The hyperfine ground state of an organic radical with 17 nuclei

A spin 1/2, S₁, has H = Σ A S₁·I (model values, MHz) with 1 × ¹³C (I = 1/2, A = 50), 3 × ¹H (I = 1/2, A = 24), 1 × ²H (I = 1, A = 15), 1 × ²H (I = 1, A = 10), 2 × ¹H (I = 1/2, A = 6) and 9 × ¹H (I = 1/2, A = 2). Bound the lowest energy E₀.

Bounds are rounded outwards (lower ones down, upper ones up), term by term in the sums for δ. Errors come from the printed bounds.

E₀ is at least the sum of the minima of H's parts, and for spins a ≤ b a dot product lies between −a(b+1) and ab. Nucleus by nucleus, E₀ ≥ −50×(1/2)×(1/2 + 1) − 3×24×(1/2)×(1/2 + 1) − 15×(1/2)×(1 + 1) − 10×(1/2)×(1 + 1) − 2×6×(1/2)×(1/2 + 1) − 9×2×(1/2)×(1/2 + 1) = −139.

Call the groups' total spins S₂ to S₇. A star of bonds has no sign problem, so by Perron–Frobenius the ground state has each at its largest size, K = 1/2 for S₂, 3×1/2 = 3/2 for S₃, 1 for S₄, 1 for S₅, 2×1/2 = 1 for S₆ and 9×1/2 = 9/2 for S₇. Lieb–Mattis gives its total spin, S = |1/2 + 3/2 + 1 + 1 + 1 + 9/2 − 1/2| = 9. The collinear state gives E₀ ≤ −(1/2)×(50×1/2 + 24×3/2 + 15×1 + 10×1 + 6×1 + 2×9/2) = −50.5, and group by group E₀ ≥ −50×(1/2)×(1/2 + 1) − 24×(1/2)×(3/2 + 1) − 15×(1/2)×(1 + 1) − 10×(1/2)×(1 + 1) − 6×(1/2)×(1 + 1) − 2×(1/2)×(9/2 + 1) = −104.

Slice the couplings into nested layers, each with one coupling to a sum of spins S(…):
  26 S₁·S₂ ≥ −26×(1/2)×(1/2 + 1) = −19.5
  9 S₁·S(2,3) ≥ −9×(1/2)×(2 + 1) = −13.5
  5 S₁·S(2,3,4) ≥ −5×(1/2)×(3 + 1) = −10
  4 S₁·S(2,3,4,5) ≥ −4×(1/2)×(4 + 1) = −10
  4 S₁·S(2…6) ≥ −4×(1/2)×(5 + 1) = −12
  2 S₁·S(2…7) ≥ −2×(1/2)×(19/2 + 1) = −10.5
So E₀ ≥ −75.5.

For spin 1/2 and A > 0 the ground state has every group up and the central spin down, mixed with single flip-flops. Its energy is −ΣAK/2 − δ, where the secular equation reads δ = Σ A²K/(2ΣAK + 2δ − A). Here 2ΣAK = 202 and A²K = 50²×1/2 = 1250, 24²×3/2 = 864, 15²×1 = 225, 10²×1 = 100, 6²×1 = 36, 2²×9/2 = 18. The right side falls with δ, so upper and lower bounds alternate, starting from half the largest A:
  δ ≤ 25 gives δ ≥ 1250/202 + 864/228 + 225/237 + 100/242 + 36/246 + 18/250 ≥ 6.18 + 3.78 + 0.94 + 0.41 + 0.14 + 0.07 = 11.52
  δ ≥ 11.52 gives δ ≤ 1250/175.04 + 864/201.04 + 225/210.04 + 100/215.04 + 36/219.04 + 18/223.04 ≤ 7.15 + 4.3 + 1.08 + 0.47 + 0.17 + 0.09 = 13.26
  δ ≤ 13.26 gives δ ≥ 1250/178.52 + 864/204.52 + 225/213.52 + 100/218.52 + 36/222.52 + 18/226.52 ≥ 7.002 + 4.224 + 1.053 + 0.457 + 0.161 + 0.079 = 12.976
  δ ≥ 12.976 gives δ ≤ 1250/177.952 + 864/203.952 + 225/212.952 + 100/217.952 + 36/221.952 + 18/225.952 ≤ 7.025 + 4.237 + 1.057 + 0.459 + 0.163 + 0.08 = 13.021
So E₀ ≥ −(202/4 + 13.021) = −63.521, and E₀ ≤ −63.476.

From above, couple spins of sizes a and b to c (a ⊗ b → c), step by step. In a coupled state Sᵢ acts as gᵢS(X) (projection theorem), with g = 1 at first. Joining X to Y adds the energy G times the product S(X)·S(Y), where G = Σ A gᵢgⱼ over the bonds between them:
  Align S(2,3,4) to 3: g = 1/6 for spin 1/2, 1/3 for spin 1 and 1/2 for spin 3/2.
  Align S(5,6,7) to 13/2: g = 2/13 for spin 1 and 9/13 for spin 9/2.
  S₁ with S(2,3,4), 1/2 ⊗ 3 → 5/2: product (8.75 − 0.75 − 12)/2 = −2, G = 50×(1/6) + 24×(1/2) + 15×(1/3) = 76/3, energy −152/3; g scales by (0.75 − 2)/8.75 = −1/7 and 8/7.
  S(1,2,3,4) with S(5,6,7), 5/2 ⊗ 13/2 → 9: product (90 − 8.75 − 48.75)/2 = 16.25, G = 10×(−1/7)×(2/13) + 6×(−1/7)×(2/13) + 2×(−1/7)×(9/13) = −50/91, energy −125/14.
So E₀ ≤ −152/3 − 125/14 = −2503/42, with S = 9.

Diagonalizing 7 states certifies −63.5129 ≤ E₀ ≤ −63.5128 MHz. Measured from the upper end, and relative to the 13.0128 that it gains below the collinear state, the errors are 580% for nuclei, 311% for groups, 92% for layers, 0.063% for δ's lower bound on E₀ and 30% for the coupled state. At total Sᶻ = 9, ⟨Sᶻ⟩ ≈ −0.380 for S₁, 0.431 for S₂, 1.463 for S₃, 0.991 for S₄, 0.996 for S₅, 0.999 for S₆ and 4.499 for S₇, which add up to it apart from rounding.